Effective mass along ∇x from the ground state's density, in an oblique lattice with plane group p2

In the infinite continuum, H = −∇² + (∇²√ρ)/√ρ has ground state √ρ, where

ρ = 1 + 0.35 C₁ − 0.25 C₂
C₁ = cos y
C₂ = cos(x − y)

The coordinates are the phases of the reciprocal basis vectors, in which ∇² = ∂x² + 0.5∂x∂y + 2∂y². For small k along ∇x the lowest band is φ|k|². Bound φ = m/m*, which is also a mean-field condensate's superfluid fraction at this density.

Bounds are rounded outwards (lower ones down, upper ones up). Percentages come from the printed numbers.

For periodic u, the state √ρ exp(iκ(x + u)) has energy κ²J, where J = ⟨ρ|∇(x + u)|²⟩ is a mean over the cell. The best u is exact to order κ², so φ = min J. Term by term, 0.4 ≤ ρ ≤ 1.6, so φ ≥ 0.4. By Cauchy–Schwarz, any conserved current also gives a lower bound. A uniform one gives φ ≥ 1/⟨1/ρ⟩ ≥ 0.89. At fixed x, ρ averages to 1, so no u(x) improves on φ ≤ 1.

Any u has a residual r = ∇·ρ∇(x + u), and correcting it would lower J by exactly ⟨r (−∇·ρ∇)⁻¹ r⟩. Replacing ρ there by its extremes puts the minimum between J − R/0.4 and J − R/1.6, where R = ⟨r (−∇²)⁻¹ r⟩. These six waves are needed, with −∇²f = tf:

wave | t | mean square
f₁ = sin y | 2 | 1/2
f₂ = sin(x − y) | 2.5 | 1/2
f₃ = sin x | 1 | 1/2
f₄ = sin(x − 2y) | 8 | 1/2
f₅ = sin 2y | 8 | 1/2
f₆ = sin(2x − 2y) | 10 | 1/2

∇x·∇C₁ = −0.25 f₁ and ∇x·∇C₂ = −0.75 f₂. So u = 0 has r = −0.0875 f₁ + 0.1875 f₂ and R = 0.0875²×(1/2)/2 + 0.1875²×(1/2)/2.5 ≈ 0.008945, giving 0.9776 ≤ φ ≤ 0.9945. Next vary u in f₁ and f₂.

−∇·(C₁∇f₁) = 2 f₅
−∇·(C₂∇f₁) = (1/8) f₃ − (15/8) f₄
−∇·(C₁∇f₂) = (3/8) f₃ + (17/8) f₄
−∇·(C₂∇f₂) = (5/2) f₆

With coefficients c₁ and c₂, J = 1 + 0.0875 c₁ − 0.1875 c₂ + c₁² + 1.25 c₂². Near its minimum, u = −0.044 f₁ + 0.075 f₂ has J ≈ 0.991055 and
r = 0.0005 f₁ − 0.01121875 f₃ − 0.03515625 f₄ + 0.0308 f₅ + 0.046875 f₆.
Then R ≈ 0.000309 (its largest parts being 36% from f₆, 25% from f₄ and 20% from f₃), so 0.99028 ≤ φ ≤ 0.99087. The best u has the symmetry of ∇x·∇ρ, and all such waves up to a cutoff give:

symmetrized waves in u | J ≤ | φ ≥ | φ ≤ | width/(1 − φ) | time
3 with t ≤ 2.5 | 0.99100 | 0.99036 | 0.99084 | 5.2% | 0.9 ms
7 with t ≤ 7 | 0.99099 | 0.99035 | 0.99084 | 5.3% | 0.7 ms
16 with t ≤ 14 | 0.990723 | 0.990686 | 0.990714 | 0.30% | 0.8 ms
37 with t ≤ 32 | 0.9907063 | 0.9907047 | 0.9907059 | 0.013% | 0.9 ms
83 with t ≤ 72 | 0.99070551 | 0.99070549 | 0.99070551 | 0.00022% | 1 ms

So 1.00938168 ≤ m*/m ≤ 1.00938171. Second order in ρ − 1 gives 1 − 0.008945, which is provably too high, by about 3.8% of 1 − φ. Along ∇y, φ lies in [0.91383, 0.91384], so that direction is heavier.

Changing the modulation gives:

ρ | second order | certified φ
1 + 0.175 C₁ − 0.125 C₂ | 0.99776 | [0.99774, 0.99775]
1 − 0.25 C₂ | 0.99297 | [0.99285, 0.99286]
1 + 0.35 C₁ | 0.99809 | [0.99802, 0.99803]